The 3dδ level of AlHe¹⁴⁺ at R = 0.6 bohr

An electron in ℝ³ has H = −½Δ − 13/r_A − 2/r_B in atomic units, with A and B fixed 0.6 apart. In ξ = (r_A+r_B)/0.6 and η = (r_B−r_A)/0.6, 3dδ has axial angular momentum m = 2, no node in ξ and no node in η. We enclose the 3dδ eigenvalue E.

Bounds are rounded outwards (lower ones down, upper ones up). Gaps and percentages come from the printed numbers, unless stated otherwise.

At R = 0 the level is the 3d state of charge 15, at −25/2. At large R, 3dδ becomes A's n = 3 parabolic state with n₁ = 0, n₂ = 0, at −169/18.

With E = −(50/9)p², 2r_Ar_B(H−E) splits into
X = −∂(ξ²−1)∂ + 4/(ξ²−1) + p²(ξ²−1) − 9ξ on ξ > 1 and Y = −∂(1−η²)∂ + 4/(1−η²) + p²(1−η²) − 6.6η on |η| < 1.
Let α be X's lowest eigenvalue, and β Y's lowest. Both grow with p, and they cancel at the p of 3dδ. So any p and λ with α ≥ λ ≥ −β prove E ≥ −(50/9)p², and the reverse inequalities prove the reverse.

For a lower bound take p = 1.455 and λ = −6.65, and put ν = 9/2p = 300/97 and x = 2.91(ξ−1). Expand in Laguerre functions, f = x e^(−x/2) Σ cₖLₖ⁽²⁾(x), whose squared norms go as the binomials C(k+2,2). X is the diagonal 5.82(k+3/2) − ν(ν−1) − 9, plus D†D with D = x d/dx + x/2 − 203/97, minus 5.82/(x+5.82). D†D is a sum of squares that link neighbouring k. The last term is −1 plus more squares, since f²x/(x+5.82) is the minimum of (f−d)² + xd²/5.82 over a second series d with coefficients dₖ. Dropping the squares that reach k ≥ 2 can only lower X + 6.65. It leaves a diagonal tail ≥ 10.5 and this form, exact in the proof and rounded here:
−1.093c₀² + 14.18c₁² + (1.093c₀ + 3c₁)² + (c₀ − d₀)² + 3(c₁ − d₁)² + 0.5155(d₀ − d₁)².
Gaussian elimination, here and below on the exact form, gives the pivots 1.52 (d₀), 0.442 (c₀), 3.08 (d₁), 1.78 (c₁). Each negative one counts an eigenvalue under λ, and with no negative pivot, α ≥ −6.65.

On series Σ (2l+1)uₗPₗ⁽²⁾(η) of associated Legendre functions, Y − 6.65 has the form Σ C(l+2,4)[(2l+1)(l²+l−13.25)uₗ² + 6.6(l+3)(uₗ−uₗ₊₁)² + 2.117025(l+3)(l+4)(uₗ−uₗ₊₂)²/(2l+3)]. Dropping the squares that reach l ≥ 6 leaves a tail ≥ 28.75 and this symmetric 4×4 band matrix:
l | diagonal | to l+1 | to l+2 | pivot
2 | 5.823 | −33 | −9.073 | 5.82
3 | 236.6 | −198 | −49.40 | 49.6
4 | 1811 | −693 | – | 544
5 | 7191 | – | – | 5512
With no negative pivot, β ≥ 6.65 and E ≥ −(50/9)(1.455)² ≥ −11.77.

For an upper bound keep every square, but set the coefficients with k ≥ 2 or l ≥ 6 to zero, which can only raise α and β. At p = 1.445, λ = −6.75 and ν = 900/289, X + 6.75 gives
−1.164c₀² + 13.85c₁² + (1.114c₀ + 3c₁)² + 3(0.1142c₁)² + (c₀ − d₀)² + 3(c₁ − d₁)² + 0.5190(d₀ − d₁)² + 2.076d₁²,
which is about −0.15 at (d₀, c₀, d₁, c₁) = (5, 7, 0, −1), so α < −6.75. Y − 6.75 gives Σ C(l+2,4)[(2l+1)(l²+l−13.35)uₗ² + 6.6(l+3)(uₗ−uₗ₊₁)² + 2.088025(l+3)(l+4)(uₗ−uₗ₊₂)²/(2l+3)], which is about −20 at (u₂, u₃, u₄, u₅) = (32, 5, 1, 0). So β < 6.75 and E < −11.60.

Keeping N Laguerre and L Legendre terms, and tuning p, gives these bounds on E. The spreads are the distances between the two bounds on α, and on β, at the true p.
N | L | α spread | β spread | lower | upper | gap/(−E) | time
0 | 0 | – | – | −25.7 | none | – | 5 ms
2 | 2 | 0.0008 | 3 | −15.9 | −11.5 | 38% | 7 ms
2 | 4 | 0.0008 | 0.02 | −11.680 | −11.662 | 0.15% | 6 ms
2 | 6 | 0.0008 | 1×10⁻⁵ | −11.66310 | −11.66234 | 0.0065% | 7 ms
3 | 6 | 1×10⁻⁵ | 1×10⁻⁵ | −11.662582 | −11.662559 | 0.00020% | 7 ms
4 | 8 | 6×10⁻⁷ | 2×10⁻⁹ | −11.66256330 | −11.66256270 | 5.1×10⁻⁶% | 8 ms
The first row, with no squares, solves 6p + 4.5/p − 20.25/p² = 10.6. With long cuts but one whole group of squares omitted, the bound is −18.5 without 6.6(1−η) (59% too low), −13.8 without p²(1−η²) (18% too low), −12.38 without D†D (6.2% too low) and −12.03 without the differences of the dₖ (3.2% too low).

Uncertified, the eigenfunctions of X and Y for 3dδ have ⟨ξ⟩ = 2.323, ⟨ξ²⟩ = 5.920, ⟨η⟩ = 0.305 and ⟨η²⟩ = 0.208. So ⟨1/r_A⟩ = (10/3)(2.323 + 0.305)/(5.920 − 0.208) = 1.53, ⟨1/r_B⟩ = (10/3)(2.323 − 0.305)/(5.920 − 0.208) = 1.18. Their unrounded values give ⟨−½Δ⟩ = 10.6 and, by the virial theorem, dE/dR = 1.7.

Changing the number of η nodes from 0, cuts that reach a gap of 0.01% before rounding give:
level | ξ, η nodes | p | N | L | E
3dδ | 0, 0 | 1.4 | 3 | 5 | [−11.664, −11.662]
4fδ | 0, 1 | 1.1 | 3 | 6 | [−6.9920, −6.9919]
5gδ | 0, 2 | 0.90 | 4 | 6 | [−4.5168, −4.5165]
6hδ | 0, 3 | 0.75 | 5 | 7 | [−3.1340, −3.1339]
7iδ | 0, 4 | 0.64 | 6 | 8 | [−2.3001, −2.2999]